Valence bonds for a Heisenberg magnet on a graph of six sites and seven bonds

Site i has spin sᵢ and spin vector Sᵢ (ħ = 1). Enclose the lowest level E₀ of total spin 0, for
  (a) H = S₁·S₂ + S₁·S₃ + S₂·S₃ + S₃·S₄ + S₃·S₅ + S₃·S₆ + S₅·S₆, with all spins 1/2
  (b) H = 3S₁·S₂ + S₁·S₃ + S₂·S₃ + 2S₃·S₄ + S₃·S₅ + 3S₃·S₆ + 2S₅·S₆, with all spins 1/2
  (c) H = 3S₁·S₂ + S₁·S₃ + 3S₂·S₃ + 3S₃·S₄ + 3S₃·S₅ + 3S₃·S₆ + S₅·S₆, with all spins 1/2
  (d) H = 4S₁·S₂ + 4S₁·S₃ + 4S₂·S₃ + 5S₃·S₄ + 4S₃·S₅ + 4S₃·S₆ + 4S₅·S₆, with all spins 1/2

(a) Let (i j) be the singlet ↑ᵢ↓ⱼ − ↓ᵢ↑ⱼ. A basis is a = (1 2)(3 4)(5 6), b = (1 6)(2 3)(4 5), c = (1 2)(3 6)(4 5), d = (1 4)(2 3)(5 6), e = (1 6)(2 5)(3 4). The operator Tᵢⱼ = ½ − 2Sᵢ·Sⱼ is 1 minus the swap, and crossed bonds reduce by (1 3)(2 4) = (1 2)(3 4) + (1 4)(2 3). It turns a, b, c, d, e into
  T₁₂: 2a, −c, 2c, −a, −a
  T₁₃: a + d, b + c, b + c, a + d, −a − b − c − d
  T₂₃: −d, 2b, −b, 2d, −b
  T₃₄: 2a, −e, −a, −a, 2e
  T₃₅: a + c, b + e, a + c, −a − b − c − e, b + e
  T₃₆: −c, −c, 2c, a + b + c + d + e, a + b + c + d + e
  T₅₆: 2a, −d, −a, 2d, −a
Here H = 7/4 + K/2 with K = −T₁₂ − T₁₃ − T₂₃ − T₃₄ − T₃₅ − T₃₆ − T₅₆, and
  Ka = −8a
  Kb = −4b + c + d
  Kc = a − 6c
  Kd = a − 6d
  Ke = 2a − 4e

The characteristic polynomial is x⁵ + 28x⁴ + 308x³ + 1664x² + 4416x + 4608 = (x + 4)²(x + 6)²(x + 8). The lowest root is −8. Hence E₀ = −9/4 = −2.25. The best single pairing, (1 2)(3 4)(5 6), has −9/4, and is exact.

(b) Here H = 13/4 + K/2 with K = −3T₁₂ − T₁₃ − T₂₃ − 2T₃₄ − T₃₅ − 3T₃₆ − 2T₅₆, and
  Ka = −16a + 2c
  Kb = −4b + 5c + 2d + e
  Kc = 3a − 14c
  Kd = 2a − 2b − 2c − 10d − 2e
  Ke = 3a − 2b − 2c − 2d − 8e

The characteristic polynomial is x⁵ + 52x⁴ + 1032x³ + 9760x² + 43892x + 74992 = (x² + 30x + 218)(x³ + 22x² + 154x + 344). At x = −11 − u, x³ + 22x² + 154x + 344 is −(u³ + 11u² + 33u + 19), which has no zero for u ≥ 0. The lowest root is −15 − √7 ≈ −17.6458. Hence E₀ = −17/4 − √7/2 ≈ −5.5729. The best single pairing, (1 2)(3 4)(5 6), has −21/4, so resonance supplies about 5.8% of E₀.

(c) Here H = 17/4 + K/2 with K = −3T₁₂ − T₁₃ − 3T₂₃ − 3T₃₄ − 3T₃₅ − 3T₃₆ − T₅₆, and
  Ka = −18a + 2d
  Kb = −10b + 5c + d
  Kc = a + 2b − 16c
  Kd = 5a − 12d
  Ke = 2a − 2b − 2c − 2d − 12e

The characteristic polynomial is x⁵ + 68x⁴ + 1808x³ + 23488x² + 149172x + 370800 = (x + 12)(x² + 26x + 150)(x² + 30x + 206). The factor x² + 30x + 206 first vanishes at −15 − √19 ≈ −19.36 and x² + 26x + 150 first vanishes at −13 − √19 ≈ −17.36. The lowest root is −15 − √19 ≈ −19.3589. Hence E₀ = −13/4 − √19/2 ≈ −5.4294. The best single pairing, (1 2)(3 4)(5 6), has −21/4, so resonance supplies about 3.3% of E₀.

(d) Here H = 29/4 + K/2 with K = −4T₁₂ − 4T₁₃ − 4T₂₃ − 5T₃₄ − 4T₃₅ − 4T₃₆ − 4T₅₆, and
  Ka = −34a
  Kb = −16b + 4c + 4d + e
  Kc = 5a − 24c
  Kd = 5a − 24d
  Ke = 8a − 18e

The characteristic polynomial is x⁵ + 116x⁴ + 5284x³ + 118272x² + 1301760x + 5640192 = (x + 16)(x + 18)(x + 24)²(x + 34). The lowest root is −34. Hence E₀ = −39/4 = −9.75. The best single pairing, (1 2)(3 4)(5 6), has −39/4, and is exact.